Which excitation classes a density-matrix bound needs: H₃SiNCH₂, (8e, 8o)

The model geometry is Cs, with these bond lengths in Å: C–N 1.26; Si–N 1.76; C–H1 1.11; C–H2 1.10; Si–H3, Si–H4 1.49; Si–H5 1.50. Angles: C–N–Si 125°, H5–Si–N 113°, H3–Si–N 108°, H1–C–N 125°, H2–C–N 120°. Dihedrals: H3–Si–N–C −121°, C–N–Si–H5 0°, H1–C–N–Si 0°, H2–C–N–Si 180°. H is the Coulomb Hamiltonian of 8 electrons in the 8 natural orbitals of a ¹A′ CASSCF/cc-pVDZ solution, with 12 inner orbitals (11 a′, 1 a″) kept full. This finite model is defined by its integrals in double precision, and its lower bounds say nothing about the continuum.

Orbitals (Cs labels; main atomic weights):
1 (a′): σ(Si–H3, Si–H4); H3/H4 1s 52%, Si 3p 22%
2 (a′): σ(C–H2); H2 1s 44%, C 2p 39%
3 (a″): σ(Si–H3, Si–H4); H3/H4 1s 57%, Si 3p 40%
4 (a″): π(C–N); N 2p 54%, C 2p 43%
5 (a″): π*(C–N); C 2p 56%, N 2p 43%
6 (a′): σ*(Si–H3, Si–H4); H3/H4 1s 43%, Si 3s 32%
7 (a′): σ*(C–H2); H2 1s 51%, C 2p 24%
8 (a″): σ*(Si–H3, Si–H4); Si 3p 51%, H3/H4 1s 38%

The determinant Φ with occupations |22220000⟩ lies at −384.1437 hartree. E is H's lowest singlet eigenvalue, in millihartree (mEh) from there, and −E will be called the correlation energy. If operators are sorted by whether each index is filled or empty in Φ, which classes tighten the lower bound?

Energy bounds are rounded outwards (lower ones down, upper ones up). The gaps and percentages that follow come from the printed numbers.

⟨H⟩ is linear in the one- and two-electron density matrices (the moments), so its minimum under conditions that every state obeys is a lower bound, here certified in interval arithmetic. The minimizing moments are called the optimum. With annihilators a, occupations n = a†a and their total N, ⟨B†B⟩ ≥ 0 for any linear combination B of monomials aa (D), a†a† (Q) or a†a (G). For aaa (T1) or a†aa (T2), the three-electron terms cancel in ⟨B†B + BB†⟩ ≥ 0. The moments are spin-invariant, and obey the sum rules ⟨X(N − 8)⟩ = ⟨XS_z⟩ = 0 for X = 1 or a†a.

Full CI (900 ¹A′ functions) gives a state Ψ with the leading weights |22220000⟩ 0.932, |22202000⟩ 0.038, |20220020⟩ 0.0076, |12120101⟩ 0.0073, |22020200⟩ 0.0031, |02220200⟩ 0.0028 and occupations 1.983, 1.981, 1.979, 1.918, 0.082, 0.022, 0.019, 0.016. Ψ proves E ≤ −76.9742 and is numerically exact, so a lower bound's gap to that is its own slack. DQG gives E ≥ −80.20 in 0.2 s, a gap of 3.2258 mEh, or 4.2% of the correlation energy.

Write o for an annihilator on the filled orbitals 1, 2, 3 and 4, and v for one on the empty 5, 6, 7 and 8. The column Φ has ⟨B†B⟩, or ⟨B†B + BB†⟩, in Φ for a monomial B on distinct spin orbitals. Moments are uncertified. Barring one class of monomials from the B of DQG gives:
class | monomials | Φ | E ≥ without it | factor on the gap
oo (D) | C(8,2) = 28 | 1 | −81.69 | ×1.46
ov (D) | 8×8 = 64 | 0 | −80.76 | ×1.17
vv (D) | C(8,2) = 28 | 0 | −81.74 | ×1.48
o†o† (Q) | C(8,2) = 28 | 0 | −81.67 | ×1.46
o†v† (Q) | 8×8 = 64 | 0 | −80.61 | ×1.13
v†v† (Q) | C(8,2) = 28 | 1 | −81.61 | ×1.44
o†o (G) | 8×8 = 64 | 0 | −199.8 | ×38.1
o†v (G) | 8×8 = 64 | 0 | −133.0 | ×17.4
v†o (G) | 8×8 = 64 | 1 | −128.5 | ×16.0
v†v (G) | 8×8 = 64 | 0 | −224.6 | ×45.8

Without vv, the optimum violates D, for example on orbitals 4 [π(C–N)], 5 [π*(C–N)] and 7 [σ*(C–H2)]. Take B₁ = a₄↓a₄↑, B₂ = a₅↓a₅↑ and B₃ = a₇↓a₇↑.
rounded mean of | Ψ | optimum
B₁†B₁ = n₄↑n₄↓ | 0.958 | 0.957
B₂†B₂ = n₅↑n₅↓ | 0.040 | 0.041
B₃†B₃ = n₇↑n₇↓ | 0.008 | 0.009
B₁†B₂ = a†₄↑a†₄↓a₅↓a₅↑ | −0.194 | −0.198
B₁†B₃ = a†₄↑a†₄↓a₇↓a₇↑ | −0.003 | −0.017
B₂†B₃ = a†₅↑a†₅↓a₇↓a₇↑ | 0.002 | −0.009
For B = B₁ + 4B₂ + 3B₃, the last column gives ⟨B†B⟩ = 0.957 + 16×0.041 + 9×0.009 − 8×0.198 − 6×0.017 − 24×0.009 = −0.208, against 0.148 in Ψ.

Without o†o†, the optimum violates Q, for example on orbitals 2 [σ(C–H2)], 4 [π(C–N)] and 5 [π*(C–N)]. Take B₁ = a†₅↑a†₅↓, B₂ = a†₄↑a†₄↓ and B₃ = a†₂↑a†₂↓.
rounded mean of | Ψ | optimum
B₁†B₁ = (1−n₅↑)(1−n₅↓) = 1 − n₅↑ − n₅↓ + n₅↑n₅↓ | 0.958 | 0.955
B₂†B₂ = (1−n₄↑)(1−n₄↓) = 1 − n₄↑ − n₄↓ + n₄↑n₄↓ | 0.040 | 0.041
B₃†B₃ = (1−n₂↑)(1−n₂↓) = 1 − n₂↑ − n₂↓ + n₂↑n₂↓ | 0.009 | 0.010
B₁†B₂ = a₅↓a₅↑a†₄↑a†₄↓ = a†₄↑a†₄↓a₅↓a₅↑ | −0.194 | −0.198
B₁†B₃ = a₅↓a₅↑a†₂↑a†₂↓ = a†₂↑a†₂↓a₅↓a₅↑ | −0.014 | −0.051
B₂†B₃ = a₄↓a₄↑a†₂↑a†₂↓ = a†₂↑a†₂↓a₄↓a₄↑ | 0.003 | −0.006
For B = B₁ + 4B₂ + 3B₃, the last column gives ⟨B†B⟩ = 0.955 + 16×0.041 + 9×0.010 − 8×0.198 − 6×0.051 − 24×0.006 = −0.333, against 0.115 in Ψ.

Without v†v, the optimum violates G, for example on orbitals 1 [σ(Si–H3, Si–H4)], 6 [σ*(Si–H3, Si–H4)] and 7 [σ*(C–H2)]. Take B₁ = a†₁↑a₇↓ and B₂ = a†₆↑a₇↓.
rounded mean of | Ψ | optimum
B₁†B₁ = (1−n₁↑)n₇↓ = n₇↓ − n₁↑n₇↓ | 0.000 | 0.013
B₂†B₂ = (1−n₆↑)n₇↓ = n₇↓ − n₆↑n₇↓ | 0.009 | 0.012
B₁†B₂ = −n₇↓a†₆↑a₁↑ | 0.000 | 0.349
In the last column the cross term's size exceeds the Cauchy–Schwarz limit √(0.013×0.012) = 0.012. For B = B₁ − B₂, ⟨B†B⟩ = 0.013 + 0.012 − 2×0.349 = −0.673, against 0.009 in Ψ.

Now add one three-index class to DQG. An eigenvalue is the least value of a condition's mean square over B with coefficients of norm 1, here at the DQG optimum (– if above −10⁻⁵).
class | monomials | Φ | eigenvalue | E ≥ | gap closed
ooo (T1) | C(8,3) = 56 | 1 | – | −80.20 | 0%
oov (T1) | C(8,2)×8 = 224 | 0 | −0.0027 | −78.500 | 53%
ovv (T1) | 8×C(8,2) = 224 | 0 | −0.0031 | −78.840 | 42%
vvv (T1) | C(8,3) = 56 | 1 | – | −80.20 | 0%
o†oo (T2) | 8×C(8,2) = 224 | 0 | −0.0012 | −80.18 | 0.6%
o†ov (T2) | 8×8×8 = 512 | 0 | −0.0034 | −78.505 | 53%
o†vv (T2) | 8×C(8,2) = 224 | 1 | – | −80.20 | 0%
v†oo (T2) | 8×C(8,2) = 224 | 1 | – | −80.20 | 0%
v†ov (T2) | 8×8×8 = 512 | 0 | −0.0027 | −78.888 | 41%
v†vv (T2) | 8×C(8,2) = 224 | 0 | −0.0018 | −80.08 | 3.7%

Within oov, the DQG optimum violates T1, for example on orbitals 1, 3 [σ(Si–H3, Si–H4)], 4 [π(C–N)] and 6, 8 [σ*(Si–H3, Si–H4)]. Take B₁ = a₆↑a₄↑a₁↑ and B₂ = a₈↑a₄↑a₃↑ (braces are anticommutators).
rounded mean of | Ψ | DQG
{B₁†, B₁} = n₁↑n₄↑n₆↑ + (1−n₁↑)(1−n₄↑)(1−n₆↑) = 1 − n₁↑ − n₄↑ − n₆↑ + n₁↑n₄↑ + n₁↑n₆↑ + n₄↑n₆↑ | 0.0055 | 0.0046
{B₂†, B₂} = n₃↑n₄↑n₈↑ + (1−n₃↑)(1−n₄↑)(1−n₈↑) | 0.0030 | 0.0005
{B₁†, B₂} = [n₄↑ + (1−n₄↑)]a†₁↑a†₆↑a₈↑a₃↑ = a†₁↑a†₆↑a₈↑a₃↑ | −0.0039 | −0.0032
In the last column the cross term's size exceeds the Cauchy–Schwarz limit √(0.0046×0.0005) = 0.0015. For B = B₁ + 2B₂, ⟨B†B + BB†⟩ = 0.0046 + 4×0.0005 − 4×0.0032 = −0.0062, against 0.0019 in Ψ. Alone, this 2×2 block gives E ≥ −80.15, closing 1.6% of the gap.

Two classes in the same B also bring their cross terms. The best six of the 21 pairs within T1 or T2:
pair | their separate shares | E ≥ | gap closed
oov with ovv | 53% and 42% | −77.715 | 77%
o†ov with v†ov | 53% and 41% | −77.778 | 75%
o†ov with v†vv | 53% and 3.7% | −77.898 | 71%
o†oo with v†ov | 0.6% and 41% | −77.917 | 71%
o†vv with v†ov | 0% and 41% | −78.041 | 67%
ooo with ovv | 0% and 42% | −78.059 | 66%

Across oov and ovv, the DQG optimum violates T1, for example on orbitals 2 [σ(C–H2)], 3 [σ(Si–H3, Si–H4)], 5 [π*(C–N)] and 6, 8 [σ*(Si–H3, Si–H4)]. Take B₁ = a₅↑a₃↑a₂↑ and B₂ = a₈↑a₆↑a₃↑.
rounded mean of | Ψ | DQG
{B₁†, B₁} = n₂↑n₃↑n₅↑ + (1−n₂↑)(1−n₃↑)(1−n₅↑) = 1 − n₂↑ − n₃↑ − n₅↑ + n₂↑n₃↑ + n₂↑n₅↑ + n₃↑n₅↑ | 0.03958 | 0.03834
{B₂†, B₂} = n₃↑n₆↑n₈↑ + (1−n₃↑)(1−n₆↑)(1−n₈↑) | 0.00030 | −0.00004
{B₁†, B₂} = −[n₃↑ + (1−n₃↑)]a†₂↑a†₅↑a₈↑a₆↑ = −a†₂↑a†₅↑a₈↑a₆↑ | 0.00000 | −0.00335
The last column's −0.00004 for B₂ is already impossible, and the cross term makes it worse. For B = B₁ + 7B₂, ⟨B†B + BB†⟩ = 0.03834 − 49×0.00004 − 14×0.00335 = −0.01052, against 0.05428 in Ψ. Alone, this 2×2 block gains next to nothing.

Across o†ov and v†ov, the DQG optimum violates T2, for example on orbitals 2 [σ(C–H2)], 5 [π*(C–N)] and 6, 8 [σ*(Si–H3, Si–H4)]. Take B₁ = a†₈↓a₅↓a₂↑ and B₂ = a†₂↓a₆↓a₂↑.
rounded mean of | Ψ | DQG
{B₁†, B₁} = n₂↑n₅↓(1−n₈↓) + (1−n₂↑)(1−n₅↓)n₈↓ = n₈↓ + n₂↑n₅↓ − n₂↑n₈↓ − n₅↓n₈↓ | 0.0397 | 0.0372
{B₂†, B₂} = n₂↑(1−n₂↓)n₆↓ + (1−n₂↑)n₂↓(1−n₆↓) | 0.0010 | −0.0001
{B₁†, B₂} = [n₂↑ + (1−n₂↑)]a†₂↓a†₅↓a₈↓a₆↓ = a†₂↓a†₅↓a₈↓a₆↓ | 0.0000 | 0.0034
The last column's −0.0001 for B₂ is already impossible, and the cross term makes it worse. For B = B₁ − 7B₂, ⟨B†B + BB†⟩ = 0.0372 − 49×0.0001 − 14×0.0034 = −0.0153, against 0.0887 in Ψ. Alone, this 2×2 block gains next to nothing.

From the best pair, classes are added according to the eigenvalue that they expose at the last optimum.
added | eigenvalue | spin-adapted operators | E ≥ | gap over −E | DQG gap closed | seconds
oov, ovv | −0.0032 | 176 | −77.715 | 0.96% | 77% | 0.4
o†vv, v†ov | −0.0043 | 456 | −77.427 | 0.59% | 86% | 0.6
o†oo | −0.00063 | 544 | −77.274 | 0.39% | 91% | 0.9
o†ov | −0.00031 | 736 | −77.1292 | 0.20% | 95% | 2.1
v†oo | −0.00006 | 824 | −77.0900 | 0.15% | 96% | 2.8
v†vv | −0.00006 | 912 | −76.9983 | 0.031% | 99.3% | 3.8
ooo, vvv | not calculated | 960 | −76.9983 | 0.031% | 99.3% | 4.0

With 18% of the operators, oov and ovv bring 78% of what all of T1 and T2 bring.